A conformal image of the disc, of degree 9

The region is the image of |z| < 1 under f = z + z²/10 + z⁵/50 − z⁷/70 + 3z⁸/80 − z⁹/90. Bound the lowest eigenvalue λ of the continuum −∇² with a hard wall.

Bounds are rounded outwards (lower ones down, upper ones up). Gaps and percentages come from the printed bounds.

Here f′ = 1 + z/5 + z⁴/10 − z⁶/10 + 3z⁷/10 − z⁸/10, and 1/5 + 1/10 + 1/10 + 3/10 + 1/10 ≤ 1, so Re f′ > 0 and f is one-to-one. Pulled back to the disc, with z = r exp(iθ), the problem is −∇²ψ = λ|f′|²ψ. The area is π(1 + 1/50 + 1/500 + 1/700 + 9/800 + 1/900) ≤ 1.03579π, so with j = 2.4048255…, Faber–Krahn gives λ ≥ j²/1.03579 ≥ 5.583. The trial state 1 − r² gives λ ≤ 1/(1/6 + 1/600 + 1/21000 + 1/50400 + 1/8000 + 1/99000) ≤ 5.934. The torsion function solves −∇²w₁ = |f′|² term by term:

source | term of w₁ | ∫source×w₁/π
1 | (1 − r²)/4 | 0.12713
r²/25 | (1 − r⁴)/400 | 0.00170
r⁸/100 | (1 − r¹⁰)/10000 | 0.00009
r¹²/100 | (1 − r¹⁴)/19600 | 0.00005
9r¹⁴/100 | 9(1 − r¹⁶)/25600 | 0.00032
r¹⁶/100 | (1 − r¹⁸)/32400 | 0.00003
2r/5 × cos θ | (r − r³)/20 × cos θ | 0.00163
−3r¹³/50 × cos θ | −3(r − r¹⁵)/11200 × cos θ | −0.00002
−3r¹⁵/50 × cos θ | −(r − r¹⁷)/4800 × cos θ | −0.00002
−r¹⁰/50 × cos 2θ | −(r² − r¹²)/7000 × cos 2θ | 3×10⁻⁸
r¹⁴/50 × cos 2θ | (r² − r¹⁶)/12600 × cos 2θ | −2×10⁻⁸
r⁵/25 × cos 3θ | (r³ − r⁷)/1000 × cos 3θ | 2×10⁻⁶
3r¹¹/50 × cos 3θ | 3(r³ − r¹³)/8000 × cos 3θ | 1×10⁻⁶
r⁴/5 × cos 4θ | (r⁴ − r⁶)/100 × cos 4θ | 0.00003
−r¹²/50 × cos 4θ | −(r⁴ − r¹⁴)/9000 × cos 4θ | −1×10⁻⁶
−r⁷/25 × cos 5θ | −(r⁵ − r⁹)/1400 × cos 5θ | 5×10⁻⁷
−r⁶/5 × cos 6θ | −(r⁶ − r⁸)/140 × cos 6θ | 0.00001
3r⁸/25 × cos 6θ | 3(r⁶ − r¹⁰)/1600 × cos 6θ | −3×10⁻⁶
3r⁷/5 × cos 7θ | 3(r⁷ − r⁹)/160 × cos 7θ | 0.00007
−r⁹/25 × cos 7θ | −(r⁷ − r¹¹)/1800 × cos 7θ | −4×10⁻⁶
−r⁸/5 × cos 8θ | −(r⁸ − r¹⁰)/180 × cos 8θ | 0.00001

The last column adds up to m₁ ≤ 0.13103. The disc with the same torsional rigidity πm₁ has a lower level (Kohler-Jobin), so λ ≥ j²/√(8m₁) ≥ 5.6485. Iterate −∇²wₙ₊₁ = |f′|²wₙ exactly, with mₙ = ∫|f′|²wₙ/π and m₀ = area/π. Then wₙ has the energy m₂ₙ₋₁/m₂ₙ, an upper bound, and the variance m₂ₙ₋₂/m₂ₙ − (m₂ₙ₋₁/m₂ₙ)². From below, Payne–Rayner's (∫ψ)² ≥ (4π/λ)∫ψ² gives λ²ⁿ⁺¹ ≥ 4/m₂ₙ, and Temple can use λ₂ ≥ 11.1, twice Faber–Krahn's bound (Krahn–Szegő).

n | m₂ₙ₋₁ | m₂ₙ | variance | Payne–Rayner | Temple | upper | Temple's gap/upper | time so far
1 | 0.1310236 | 0.02226089 | 11.887 | 5.6429 | 3.606 | 5.886 | 39% | 9 ms
2 | 0.003904057 | 0.0006881903 | 0.165 | 5.6607 | 5.642 | 5.673 | 0.55% | 60 ms
3 | 0.0001214224 | 2.142710×10⁻⁵ | 0.0055 | 5.6625 | 5.6657 | 5.6668 | 0.019% | 0.2 s

The best mixtures of the first two, three and four iterates put λ in [5.653, 5.668], [5.666509, 5.666544] and [5.666542, 5.666543]. Against the last upper bound, Faber–Krahn is 1.5% too low, and Kohler-Jobin 0.32%.